Levels of a spiked oscillator, bounded by its classical partition function

In the continuum in three dimensions, H = −∇² + V(r) (ħ = 1, mass ½), with V(r) = r² + 10/√r. Bound the lowest level E for ℓ = 0, 1, 2, 3, 6, 8 and 9, from integrals of the Boltzmann factor e^(−tV). Errors, in brackets, are relative to the kinetic energy.

Bounds are rounded outwards (lower ones down, upper ones up). Errors come from the printed numbers, unless stated otherwise.

Dividing out r^ℓ makes each of these levels a ground state in D = 3 + 2ℓ dimensions. There the classical partition function is Z = cJ/t^(D/2), with J = ∫r^(D−1) e^(−tV) dr and c = 2^(1−D)/Γ(D/2). Golden–Thompson gives e^(−tE) ≤ Z for every t (Symanzik's bound). One can instead bound the kinetic energy by the density's entropy (log-Sobolev), and then use Gibbs' variational principle. That raises the bound to E ≥ (D ln(e/2) − ln Z)/t, which is exact for an oscillator. For comparison, Hardy's inequality gives E ≥ min[V + 0.25(D − 2)²/r²]. From above, ψ = e^(−tV/2) has the energy ⟨V⟩ + 0.25t²⟨V′²⟩, where V′ = 2r − 5/r^(3/2). Integrals are enclosed in interval arithmetic, and errors are measured from the middle of a validated node count's interval.

For ℓ = 0, D = 3, c = 1/(2√π) and 12.0931 < E < 12.0932, with a kinetic energy near 0.922.
- Hardy's inequality gives the minimum of V + 0.25/r², at r ≈ 1.5, so E ≥ 10.524 (170%).
- Symanzik, at t = 2.4: J ≈ 2.338×10⁻¹¹ and ln Z ≈ −27.058, so E ≥ 11.274 (89%).
- Log-Sobolev, at t = 1.6: J ≈ 1.2313×10⁻⁷, so tE is at least about 0.9206 + 17.8805, and E ≥ 11.750 (37%). Numerically, Gibbs' step causes 56% of the unrounded error.
- The trial state, at t = 0.83: ⟨V⟩ ≈ 11.2560 and ⟨V′²⟩ ≈ 6.29495, so E ≤ 12.341 (27%).

The log-Sobolev bound in the other sectors:
ℓ | c | t | J | ln Z | lower
1 | 1/(12√π) | 1.4 | 3.250×10⁻⁶ | −16.535 | 12.90 (8.4%)
2 | 1/(120√π) | 1.3 | 0.000037269 | −16.4755 | 14.325 (2.6%)
3 | 1/(1680√π) | 1.2 | 0.00055327 | −16.3190 | 15.900 (1.1%)
6 | 1/(17297280√π) | 1.1 | 0.530948 | −18.58634 | 21.081 (0.17%)
8 | 1/(17643225600√π) | 1.08 | 55.6448 | −20.87812 | 24.7299 (0.076%)
9 | 1/(670442572800√π) | 1.07 | 671.655 | −22.00424 | 26.5870 (0.053%)

The other two lower bounds, the trial state's upper bound, and the true level with its uncertified kinetic energy:
ℓ | Hardy | Symanzik | trial state | E between | ⟨T⟩
1 | 11.33 (98%) | 11.99 (60%) | 13.29 (14%) | 13.047 and 13.048 | 1.76
2 | 12.59 (66%) | 12.92 (54%) | 14.57 (6.3%) | 14.3967 and 14.3968 | 2.73
3 | 14.08 (50%) | 13.97 (53%) | 16.06 (3.2%) | 15.9400 and 15.9401 | 3.74
6 | 19.17 (28%) | 17.55 (52%) | 21.131 (0.56%) | 21.0928 and 21.0929 | 6.79
8 | 22.79 (22%) | 20.13 (52%) | 24.758 (0.24%) | 24.73658 and 24.73659 | 8.82
9 | 24.64 (20%) | 21.45 (52%) | 26.609 (0.17%) | 26.59224 and 26.59225 | 9.83

Hardy beats Symanzik for ℓ = 3, 6, 8 and 9, but never beats log-Sobolev here.